A Delsarte–Yudin test of 4 mutually unbiased bases in dimension 4 as a ground state of 1/r² on ℂP³

N = 16 pure states of a system with 4 levels act as classical particles. Unit vectors x and y have the distance r = √(1 − |⟨x,y⟩|²). The energy E sums 1/r² over all 120 pairs, and E₀ is its minimum. The candidate is 4 of the 5 mutually unbiased bases that are known to exist here.

Bounds are rounded outwards (lower ones down, upper ones up) after allowing for numerical error, which can move even a round value. Unlike other decimals, differences from a bound (also as percentages) use its printed value.

A vector is orthogonal to the 3 others of its basis, and has squared overlap 1/4 with the 12 in other bases.

With t = |⟨x,y⟩|², a pair has f(t) = 1/(1 − t). The zonal polynomials of ℂP³ are P₁ = (4t − 1)/3, P₂ = (15t² − 10t + 1)/6, P₃ = (56t³ − 63t² + 18t − 1)/10, … Decimals are calculated from unrounded values, and then rounded.
t | partners n | f | P₁ | P₂ | P₃
0 | 3 | 1 | −1/3 | 1/6 | −1/10
1/4 | 12 | 4/3 | 0 | −3/32 | 7/160
So E/N = ½ Σ n f = 19/2. The candidate's structure factors S_k = 1 + Σ n P_k are S₁ = 0, S₂ = 3/8, S₃ = 49/40, so it's a 1-design. Any configuration's S_k are sums of squares, and for h = Σ c_k P_k,
2E/N = 16c₀ − h(1) + Σ n (f − h) + Σ_(k≥1) c_k S_k.
A bound needs h ≤ f and c₁, c₂, … ≥ 0.

Interpolating f at its own 0, 1/4, 1/4 gives Newton coefficients 1, 4/3, 16/9, and h = 7/5 + (14/9) P₁ + (32/45) P₂. It proves E₀/N ≥ 9.366, and misses the candidate by (c₂S₂)/2 ≈ 0.13.

With S₁ = 0 the 15 partners have the mean t = 1/5, so Jensen's inequality suggests a tangent there. At t = 1/5, f = 5/4 and f′ = 25/16, so the tangent is h = 85/64 + (75/64) P₁. The slack f − h = (25/16)(t − 1/5)²/(1 − t) is nonnegative on [0, 1). Hence E₀/N ≥ (16c₀ − h(1))/2 = (16 × 85/64 − 5/2)/2, and
9.375 ≤ E₀/N ≤ 9.500.

These bounds differ by 0.125, which is 7.1% of the 1.75 saved over random positions. Of the slack, 75.0% comes from t = 0 and 25.0% from t = 1/4. The candidate is not a ground state: numerical descent reaches a verified E/N ≤ 9.376, which is below the candidate's E/N by 0.124, or 99% of the gap. So 9.375 ≤ E₀/N ≤ 9.376.